Partition function of an Ising spin glass on the Möbius–Kantor graph

Spins σ = ±1 on sites a to p have H = −ΣJσσ′ over 24 bonds.
J = 1: bc, bm, cd, de, do, ej, in, jk, kl, mn
J = −1: ab, ap, ch, gh, gl, hi, ij, kp, no, op
J = 3: af, ef, fg, lm
Bound ln Z at kT = 3.

Bounds are rounded outwards (lower ones down, upper ones up), and the gaps between them come from the printed numbers.

As a trial state, keep only the tree af, bm, cd, ch, de, do, ef, ej, fg, gl, in, kp, lm, mn, op. Correlations multiply along it, with t₁ = tanh(1/3) = 0.3215 and t₃ = tanh(1) = 0.7616, so the other bonds' J⟨σσ⟩ are: ab via fglm, t₁²t₃³; ap via fedo, t₁³t₃²; bc via mlgfed, −t₁⁴t₃³; gh via fedc, t₁³t₃²; hi via cdefglmn, −t₁⁶t₃³; ij via nmlgfe, t₁⁴t₃³; jk via edop, t₁⁵; kl via podefg, −t₁⁵t₃²; no via mlgfed, t₁⁴t₃³. Gibbs–Bogoliubov adds (t₁⁵ + 2t₁³t₃² + t₁²t₃³ − t₁⁵t₃² + t₁⁴t₃³ − t₁⁶t₃³)/T to 16 ln 2 + 4 ln cosh(1) + 11 ln cosh(1/3), so ln Z ≥ 13.455. Retuning the tree's correlations gives 13.460, with gl moving most, to −0.37.

If a random tree contains each bond with probability ρ, then H is the mean of tree models with couplings J/ρ, and convexity bounds ln Z from above. With the two trees
ab, af, ap, bm, cd, do, ef, fg, gh, hi, ij, jk, lm, mn, no
af, bc, bm, ch, de, ef, ej, fg, gl, in, kl, kp, lm, no, op
equally likely, ln Z ≤ 16 ln 2 + 9 ln cosh(2/3) + 4 ln cosh(1) + 2 ln cosh(1/3) ≤ 14.802. Weighting all spanning trees by Π|J| makes ρ = |J| times the effective resistance: it runs from about 0.53 on gl to about 0.83 on lm. The unrounded values give 14.914.

Any n sites can hold Σρ ≤ n − 1, and within that limit the best ρ evens out |J|/ρ. Taking the densest part each time, and then contracting it, gives af, ef, fg, with Σ|J| = 9 for three tree bonds; then lm, with Σ|J| = 3 for one tree bond; then the rest, with Σ|J| = 20 for eleven tree bonds. So ln Z ≤ 16 ln 2 + 4 ln cosh(1) + 11 ln cosh(20/33) ≤ 14.733, whatever the signs.

Splitting Z by the relative signs of some spins merges them into one, which feels the sum of their fields. Each line bounds one branch's ln Z with its own best ρ, after any constant ΣJσσ′/T among the merged spins.
a = e: field −b + d + 6f + j − p; 15 ln 2 + ln cosh(2) + 2 ln cosh(1) + 11 ln cosh(20/33) ≤ 14.4973
a = −e: field −b − d − j − p; 15 ln 2 + 2 ln cosh(1) + 12 ln cosh(5/9) ≤ 13.0286
a = e = c: field 2d + 6f − h + j − p; 14 ln 2 + ln cosh(2) + 2 ln cosh(1) + 2 ln cosh(2/3) + 7 ln cosh(13/21) + ln cosh(1/3) ≤ 13.630
a = e = −c: field −2b + 6f + h + j − p; 14 ln 2 + ln cosh(2) + 2 ln cosh(1) + 3 ln cosh(2/3) + 6 ln cosh(11/18) + ln cosh(1/3) ≤ 13.631
a = −e = c: field −h − j − p; 14 ln 2 + 2 ln cosh(1) + 9 ln cosh(14/27) + 2 ln cosh(1/3) ≤ 11.840
a = −e = −c: field −2b − 2d + h − j − p; 14 ln 2 + 2 ln cosh(1) + 2 ln cosh(2/3) + 9 ln cosh(16/27) ≤ 12.483
The table sums Z over these branches and those of further splits, giving each its own retuned tree for the lower bound. The spins are picked greedily for the upper bound, in an untimed search. Gaps are relative to ln Z − 16 ln 2, which by enumeration is 2.820.
spins merged | ln Z ≥ | ln Z ≤ | gap | time
ae | 13.478 | 14.705 | 44% | 0.2 s
aec | 13.623 | 14.541 | 33% | 0.3 s
aeci | 13.709 | 14.416 | 25% | 0.5 s
aecio | 13.815 | 14.236 | 15% | 0.7 s
aeciog | 13.829 | 14.156 | 12% | 1 s
aeciogk | 13.887 | 14.008 | 4.3% | 1 s
aeciogkm | 13.910 | 13.911 | 0.035% | 0.5 s

Of 24 rings of 6 bonds, 14 are frustrated. Enumeration gives the levels −26 (×4), −24 (×20), −22 (×62), −20 (×174), … and ln Z = 13.910. Bethe's choice ρ = 1 gives 13.917, which the bounds already show to be too high. At other temperatures, without branching, ln Z is bounded as follows.
T | tree ≥ | exact | reweighted ≤
12 | 11.25 | 11.28 | 11.34
6 | 11.72 | 11.85 | 12.07
3/2 | 19.65 | 20.35 | 23.04
3/4 | 36.20 | 36.42 | 43.45